Two bosons and an impurity in a one-dimensional trap

Two identical bosons A of mass 6 and an atom B of mass 1 move on a continuous line, each in a harmonic trap with ħ = ω = 1. Pairs repel by gδ(x − x′), with g(AA) = 5 and g(AB) = 1. E is the lowest level of even parity of the internal motion, without the centre of mass's ½.

Bounds are rounded outwards (lower ones down, upper ones up). Gaps come from the printed numbers.

In mass-scaled coordinates this is a plane oscillator, where a pair of reduced mass μ makes a δ line of strength γ = g√μ: 5√3 = 8.6603 for AA and 1√(6/7) = 0.92582 for AB. Each ordering fills a wedge of angle φ, with cos²φ = 3 × (6/7)/6² = 1/14 (74.50°) for AAB and cos²φ = (6/7) × (6/7)/1² = 36/49 (31.00°) for ABA. Free levels are 1, 3, 3, 5, 5, 5, 7, 7, …, and hard cores on all three pairs give 1 + 180°/74.50° in AAB, so 1 ≤ E ≤ 3.417.

In the free state with (0, 0) quanta along and across AA, √π V = 8.6603 + 2 × 0.92582 ≈ 10.512, so first order estimates 1 + 10.512/√π = 6.931, beyond even the hard-core value.

Weinstein weakens each line by letting it act on only n Hermite modes. With G their free resolvent, each negative eigenvalue of 1/γ + G(ε) is a level lifted above ε. Take ε = 2.23 and the mode exp(−x²/2), which leaves 1.73 for the motion across. On one line G = Γ(−0.615)/2Γ(−0.115) = 0.1995. Between lines √π G = Σⱼ C(2j, j) 4⁻ʲ cos²ʲφ/(2j + 1 − ε):
AA and AB: −1/1.23 + (1/28)/0.77 + (3/1568)/2.77 + 0.000114/4.77 + 7.12×10⁻⁶/6.77 + …, so the whole series gives G = −0.4321
AB and the other AB: −1/1.23 + (18/49)/0.77 + (486/2401)/2.77 + 0.124/4.77 + 0.0797/6.77 + …, so G = −0.1190.
On AA and the normalized sum of the AB modes (whose coupling to AA gains √2), 1/γ + G = [[0.1155 + 0.1995, −0.6111], [−0.6111, 1.0801 + 0.1995 − 0.1190]], with eigenvalues −0.0053 and 1.48. Of one free level under 2.23, none can stay, so E ≥ 2.23. At 2.28, [[0.361, −0.583], [−0.583, 1.244]] lifts zero of one, too few.

Rayleigh–Ritz with polynomials in each wedge's polar coordinates gives upper bounds. Gaps are relative to the shift from 1, about 1.56.
n | trial functions | lower | upper | gap | time
1 | 6 | 2.23 | 2.63 | 26% | 70 ms
2 | 15 | 2.525 | 2.559 | 2.2% | 80 ms
4 | 45 | 2.5520 | 2.5576 | 0.36% | 90 ms
8 | 91 | 2.5561 | 2.5576 | 0.096% | 0.15 s
16 | 191 | 2.55713 | 2.55754 | 0.026% | 0.34 s
32 | 305 | 2.55740 | 2.55754 | 0.0090% | 0.94 s
So 2.55740 ≤ E ≤ 2.55754. Eight modes give 1.643 without AA (whose trial ⟨V⟩ is 0.121) and 1.876 without AB (whose trial ⟨V⟩ is 0.434).

The same methods enclose the other low levels of this symmetry.
level | free | bounds (lower at n = 8) | all cores hard
second | 3 | [4.21932, 4.21977] | 3 + 180°/74.50° ≈ 5.416 in AAB
third | 3 | [4.4722, 4.4758] | 1 + 360°/74.50° ≈ 5.832 in AAB
fourth | 5 | [5.869282, 5.869302] | 1 + 180°/31.00° ≈ 6.806 in ABA
fifth | 5 | [6.1528, 6.1541] | 5 + 180°/74.50° ≈ 7.416 in AAB
sixth | 5 | [6.4014, 6.4083] | 3 + 360°/74.50° ≈ 7.832 in AAB

Scaling all couplings:
g(AA), g(AB) | lower at n = 16 | upper
0.5, 0.1 | 1.453794 | 1.453817
2.5, 0.5 | 2.17881 | 2.17910
10, 2 | 2.91604 | 2.91638
50, 10 | 3.318240 | 3.318336